The head of the 1 ← 0 band of ⁹Be²⁰⁸Pb

For the ³Σ⁻ state of ⁹Be²⁰⁸Pb, with electron spin ignored, let ρ = r/(2.449 Å) > 0 be the scaled bond length and z = 1 − 1/ρ. At rotational quantum number J, in cm⁻¹,

H_J = 0.3254(−d²/dρ² + J(J + 1)/ρ²) + V, V = 114700z² − 180000z³ − 271000z⁴ − 33000z⁵ + 2900000z⁶.

The constant B = 0.3254 belongs to the reduced mass 8.6379 u. V was fitted to CCSD(T)/def2-TZVPP energies from 2.09 to 3.06 Å (rms error 2 cm⁻¹ about its unrounded minimum) and made to keep a single well outside that range; the rounded numbers define H_J.

Its eigenvalues are E(v, J), v = 0, 1, …. The R branch has lines R(J) = E(1, J + 1) − E(0, J). Find a J at which they stop rising and turn back, and prove it. All claims are about this model, not about experiment.

Bounds, including derived ones, are rounded outwards (lower ones down, upper ones up). Widths come from the rounded bounds, not all of which are printed.

An uncertified grid solution has rotational constants B₀ = 0.323257 and B₁ = 0.318852. With m = J + 1 the lines are then near 375.96 + 0.642109m − 0.004405m², highest at J ≈ 71.9. The centrifugal term −4Dm³, with D = 0.3254²/114700 = 9.23×10⁻⁷, moves this to 66.2, and the grid's own lines peak at J = 62. A proof needs opposite signs for

R(62) − R(61) = E(1, 63) − E(1, 62) − E(0, 62) + E(0, 61),
R(63) − R(62) = E(1, 64) − E(1, 63) − E(0, 63) + E(0, 62).

Upper bounds alone decide neither. Sharp lower bounds up to v = 1 need a rough one on v = 2. Sturm's theorem gives V ≥ 56000(z + 0.007)² − 6 on z < 1. This Kratzer potential has the exact levels 56000·1.007²·(1 − g/n²) − 6, with g = 56000/0.3254 = 172095.882 and n = v + ½ + √(g + (J + ½)²). Hence E(2, 61) ≥ 1871.7 (n = 421.878268), E(2, 62) ≥ 1910.2 (n = 422.026080), E(2, 63) ≥ 1949.2 (n = 422.176223) and E(2, 64) ≥ 1988.8 (n = 422.328694).

At J = 63, the 2 functions ρ^(567.2 + k) exp(−556ρ), k = 0, 1, have Ritz values θ = 1479.79, 1837.81, rounded up. The residuals (H − θᵢ)φᵢ of the Ritz vectors have the Gram matrix

G ≈ [147.7, −54.24; −54.24, 551.4].

The distances to 1949.2 are d = 469.4, 111.4. Lehmann's lower bounds are the eigenvalues of the matrix form of Temple's formula,

θᵢδᵢⱼ − Gᵢⱼ/√(dᵢdⱼ) ≈ [1479.47, 0.24; 0.24, 1832.86],

namely E(0, 63) ≥ 1479.47 and E(1, 63) ≥ 1832.85.

The table's first two rows take their upper bounds from ρ^567.2 to ρ^568.2, times exp(−556ρ), and each later row adds one power at either end. Widths of enclosures are relative to 2B = 0.6508, the spacing of lines near the band's origin. Bounds that are not printed are kept to 7 decimals. Lehmann's times leave out optimizing the Kratzer potential and the exponents.

lower bounds | width of E(0, 63) | width of E(1, 63) | R(62) − R(61) | R(63) − R(62) | time
Kratzer | 8260% | 22900% | [−203, 203] | [−203, 203] | 200 ms
Lehmann, 2 functions | 49% | 762% | [−6, 6] | [−6, 6] | 20 ms
Lehmann, 4 functions | 0.40% | 735% | [−4.8, 4.9] | [−4.8, 4.8] | 20 ms
Lehmann, 6 functions | 0.092% | 2.7% | [−0.009, 0.029] | [−0.021, 0.017] | 30 ms
Lehmann, 8 functions | 0.00029% | 0.36% | [0.0078, 0.0123] | [−0.0047, 0.0004] | 30 ms
Lehmann, 10 functions | 3.1×10⁻⁵% | 0.0098% | [0.01008, 0.01022] | [−0.00210, −0.00195] | 40 ms
Lehmann, 12 functions | 1.5×10⁻⁵% | 0.00029% | [0.0101515, 0.0101551] | [−0.0020243, −0.0020200] | 40 ms

Both signs are first decided with 10 functions. The last row gives

J | E(0, J) | E(1, J + 1) | R(J)
61 | [1400.6922889, 1400.6922890] | [1798.0906656, 1798.0906671] | [397.3983766, 397.3983782]
62 | [1439.8708799, 1439.8708800] | [1837.2794097, 1837.2794116] | [397.4085297, 397.4085317]
63 | [1479.6510613, 1479.6510614] | [1877.0575688, 1877.0575710] | [397.4065074, 397.4065097]

So the R branch of ⁹Be²⁰⁸Pb turns back at J = 62, about 21.4 cm⁻¹ above the band's origin. The rigid estimate 71.9 is 10 lines too late, and the corrected one, 66.2, is 4 lines too late.

Gaps and ratios use the printed bounds unless stated. Intermediate decimals and uncertified values are each rounded from full precision, but the formula for the lines and both estimates of J use the printed constants.